Completing the square for a hindered plane rotor

(a) A plane rotor has H = −d²/dθ² + V with V = −(1/2) cos θ − (1/2) cos 3θ, on 2π-periodic functions and in units of its rotational constant. E₀ is its lowest energy. Bound E₀ from below by factorizing H, and from above by a trial state.
(b) As in (a), with V = −2 cos θ − (1/2) cos 3θ.
(c) As in (a), with V = −9 cos θ − (1/2) cos 3θ.

Bounds are rounded outwards (lower ones down, upper ones up). Gaps, and the percentages by which bounds miss, come from the rounded numbers as printed.

(a) The ground state has no node, so work among states even in θ. With c = cos θ ∈ [−1, 1], V = c − 2c³.

For real W(θ), integrating ‖ψ′ + Wψ‖² by parts gives H = A†A + U, with A = d/dθ + W and U = V + W′ − W². As A†A ≥ 0, E₀ ≥ inf U, and a number lies under U if the difference can be written with no negative term.

With W = ac² sin θ, U = a²c⁶ − a²c⁴ + (3a − 2)c³ + (1 − 2a)c, and inf U is largest near a = 0.706. For W = (4c²/5) sin θ,
  W′ = 12c³/5 − 8c/5 and W² = 16c⁴/25 − 16c⁶/25
  U = 16c⁶/25 − 16c⁴/25 + 2c³/5 − 3c/5
  U + 2/5 = 16c⁶/25 − 16c⁴/25 + 2c³/5 − 3c/5 + 2/5 = (c − 3/4)²[(16/25)c²(c + 3/4)² + (c + 1)(2c/25 + 11/25) + 37/400] + (643/6400 − 3c/32) ≥ 0
so E₀ ≥ −2/5 = −0.4.

Upper bound. The mean energy of any trial state is at least E₀. Take ψ = 1 + c/2, so that ψ′ = −(1/2) sin θ. Averaging over the normalized measure, ⟨cⁿ⁺²⟩/⟨cⁿ⟩ = (n + 1)/(n + 2) and odd moments vanish, so ⟨c²⟩ = 1/2 and ⟨c⁴⟩ = 3/8. Then
  norm = ⟨c²/4 + c + 1⟩ = 1/8 + 1 = 9/8
  kinetic = ⟨−c²/4 + 1/4⟩ = −1/8 + 1/4 = 1/8
  potential = ⟨−c⁵/2 − 2c⁴ − 7c³/4 + c² + c⟩ = −3/4 + 1/2 = −1/4
and E₀ ≤ (1/8 − 1/4)/(9/8) = −1/9 < −0.111.

So −0.400 ≤ E₀ ≤ −0.111, a gap of 33% of the zero-point energy (0.868). Numerically (uncertified) E₀ ≈ −0.1317. On the same scale the lower bound misses it by 31%, and the upper by 2.4%. In the numerical state, ⟨A†A⟩ makes up 13% of E₀ + 2/5 and ⟨U + 2/5⟩ the other 87%.

(b) With c = cos θ ∈ [−1, 1], V = −2c³ − c/2.

With W = a sin θ, U = −2c³ + a²c² + (a − 1/2)c − a², and inf U is largest near a = 1.14. For W = (9/8) sin θ,
  W′ = 9c/8 and W² = 81/64 − 81c²/64
  U = −2c³ + 81c²/64 + 5c/8 − 81/64
  U + 11/8 = −2c³ + 81c²/64 + 5c/8 + 7/64 = (1 − c)[2(c + 47/256)² + 1375/32768] ≥ 0
so E₀ ≥ −11/8 = −1.375.

Upper bound. Take ψ = 1 + c, so that ψ′ = −sin θ. Averaging over the normalized measure, ⟨cⁿ⁺²⟩/⟨cⁿ⟩ = (n + 1)/(n + 2) and odd moments vanish, so ⟨c²⟩ = 1/2 and ⟨c⁴⟩ = 3/8. Then
  norm = ⟨c² + 2c + 1⟩ = 1/2 + 1 = 3/2
  kinetic = ⟨−c² + 1⟩ = −1/2 + 1 = 1/2
  potential = ⟨−2c⁵ − 4c⁴ − 5c³/2 − c² − c/2⟩ = −3/2 − 1/2 = −2
and E₀ ≤ (1/2 − 2)/(3/2) = −1.

A more flexible state does better. Take ψ = 1 + 5c/3 + c², so that ψ′ = (−2c − 5/3) sin θ. With ⟨c⁶⟩ = 5/16 as well,
  norm = ⟨c⁴ + 10c³/3 + 43c²/9 + 10c/3 + 1⟩ = 3/8 + 43/18 + 1 = 271/72
  kinetic = ⟨−4c⁴ − 20c³/3 + 11c²/9 + 20c/3 + 25/9⟩ = −3/2 + 11/18 + 25/9 = 17/9
  potential = ⟨−2c⁷ − 20c⁶/3 − 181c⁵/18 − 25c⁴/3 − 79c³/18 − 5c²/3 − c/2⟩ = −25/12 − 25/8 − 5/6 = −145/24
and E₀ ≤ (17/9 − 145/24)/(271/72) = −299/271 < −1.103.

So −1.375 ≤ E₀ ≤ −1.103, a gap of 20% of the zero-point energy (1.37). Numerically (uncertified) E₀ ≈ −1.1295. On the same scale the lower bound misses it by 18%, and the upper bounds −1.000 and −1.103 by 9.5% and 1.9%. In the numerical state, ⟨A†A⟩ makes up 4% of E₀ + 11/8 and ⟨U + 11/8⟩ the other 96%.

(c) With c = cos θ ∈ [−1, 1], V = −2c³ − 15c/2.

With W = a sin θ, U = −2c³ + a²c² + (a − 15/2)c − a², and inf U is largest near a = 2.36. For W = (59/25) sin θ,
  W′ = 59c/25 and W² = 3481/625 − 3481c²/625
  U = −2c³ + 3481c²/625 − 257c/50 − 3481/625
  U + 893/125 = −2c³ + 3481c²/625 − 257c/50 + 984/625 = (c − 17/20)²(1356/625 − 2c) + (429/62500 − 167c/25000) ≥ 0
so E₀ ≥ −893/125 = −7.144.

Upper bound. Take ψ = 1 + c, so that ψ′ = −sin θ. Averaging over the normalized measure, ⟨cⁿ⁺²⟩/⟨cⁿ⟩ = (n + 1)/(n + 2) and odd moments vanish, so ⟨c²⟩ = 1/2 and ⟨c⁴⟩ = 3/8. Then
  norm = ⟨c² + 2c + 1⟩ = 1/2 + 1 = 3/2
  kinetic = ⟨−c² + 1⟩ = −1/2 + 1 = 1/2
  potential = ⟨−2c⁵ − 4c⁴ − 19c³/2 − 15c² − 15c/2⟩ = −3/2 − 15/2 = −9
and E₀ ≤ (1/2 − 9)/(3/2) = −17/3 < −5.666.

A more flexible state does better. Take ψ = 1 + 6c + 6c², so that ψ′ = (−12c − 6) sin θ. With ⟨c⁶⟩ = 5/16 as well,
  norm = ⟨36c⁴ + 72c³ + 48c² + 12c + 1⟩ = 27/2 + 24 + 1 = 77/2
  kinetic = ⟨−144c⁴ − 144c³ + 108c² + 144c + 36⟩ = −54 + 54 + 36 = 36
  potential = ⟨−72c⁷ − 144c⁶ − 366c⁵ − 564c⁴ − 362c³ − 90c² − 15c/2⟩ = −45 − 423/2 − 45 = −603/2
and E₀ ≤ (36 − 603/2)/(77/2) = −531/77 < −6.896.

So −7.144 ≤ E₀ ≤ −6.896, a gap of 10% of the zero-point energy (2.38). Numerically (uncertified) E₀ ≈ −7.1169. On the same scale the lower bound misses it by 1.1%, and the upper bounds −5.666 and −6.896 by 61% and 9.3%. In the numerical state, ⟨A†A⟩ makes up 12% of E₀ + 893/125 and ⟨U + 893/125⟩ the other 88%.